An off-centre donor in a flat parabolic wire and a perpendicular magnetic field

The confinement has ω_x = 0.5, and B = 2 lies along z. In effective atomic units and without spin, H = ½(p + A)² + 0.125(x − 2)² − 1/r, with A = (0, 2x). Enclose E, the second level, in the 2D continuum.

Bounds, including intermediate ones, are rounded outwards (lower ones down, upper ones up). Gaps and percentages come from the printed numbers.

Expanded, H = H₀ − 1/r with H₀ = ½p² + 2.125x² − ½x + 2x p_y + 0.5. Its normal modes have Ω⁴ − 4.25Ω² = 0, or Ω = 0 and 2.062. So its spectrum starts at E₀ ≈ 1.031.

Giving 0.0215p² to the attraction puts its level n = 3/2 at −(2/9)/0.043. Then H₀ − 0.0215p² has Ω⁴ − 4.067Ω² = 0, or Ω = 0 and 2.0167; and a classical minimum of −344/269, so it's at least −0.2705. Together, E ≥ −5.4385.

To prove E ≥ ε, show that H − ε has at most one negative eigenvalue. For a share t of the kinetic energy, write H − ε = [t(p² + λ²)/2 − 1/r] + W. The bracket is diagonal in the Sturmians, which are Coulomb functions with the common exponent λ and ⟨1/r⟩ = 1. Its entries are tλn − 1, with n = radial nodes + |m| + ½, so only the first few are negative. If W ≥ 0, then W ≥ WP(PWP)⁻¹PW for any projector P (Aronszajn), and with P on a few Sturmians that leaves a finite matrix.

Now P takes all Sturmians with n ≤ N. The upper bound is Rayleigh–Ritz's in the same shells, with its own λ, and both are checked in interval arithmetic.
N | functions | λ | t | lower | upper | gap/binding | seconds, given λ
3/2 | 4 | 12 | 0.038 | −2.6 | 1.26 | 6.0 | 0.03
5/2 | 9 | 10 | 0.034 | −1.4 | 0.99 | 3.7 | 0.04
9/2 | 25 | 8 | 0.03 | −0.44 | 0.62 | 1.6 | 0.04
13/2 | 49 | 6 | 0.031 | −0.07 | 0.487 | 0.87 | 0.05
19/2 | 100 | 6 | 0.025 | 0.17 | 0.414 | 0.38 | 0.08
27/2 | 196 | 6 | 0.022 | 0.337 | 0.3907 | 0.083 | 0.1
39/2 | 400 | 6 | 0.02 | 0.3848 | 0.38713 | 0.0036 | 0.6
51/2 | 676 | 6 | 0.02 | 0.387000 | 0.387045 | 7.0e-5 | 2
With E₀ ≈ 1.0307764, the binding energy obeys 0.643731 ≤ E₀ − E ≤ 0.643777, and relative gaps use its lower end. The earlier lower bound falls short of the best upper one by 905% (shared kinetic energy).

Keeping only the lowest angular momenta, at N = 27/2 and the same λ, with t searched afresh:
max abs(m) | its weight in ψ at N = 51/2 (uncertified) | lower | upper
0 | 0.0444 | none found | 3.160
1 | 0.3495 | none found | 0.878
2 | 0.1680 | −2.3 | 0.80
3 | 0.1810 | −0.54 | 0.56
4 | 0.1036 | −0.13 | 0.50

The best Ritz function's moments (uncertified) are ⟨1/r⟩ ≈ 0.878, ⟨x²⟩ ≈ 1.53, ⟨y²⟩ ≈ 0.727, ⟨x⟩ ≈ 0.991 and ⟨L_z⟩ ≈ −2.38.

Other levels, bounded the same way:
sector | level | lower | upper | level − E ≥ | ≤
all states | 1 | −1.33074 | −1.33073 | −1.71779 | −1.71773

Varying a factor on the confining frequencies:
factor | E₀ | binding at least | at most
0.7 | 1.015 | 0.75783 | 0.75849
1 | 1.031 | 0.64373 | 0.64378
1.4 | 1.059 | 0.5420 | 0.5514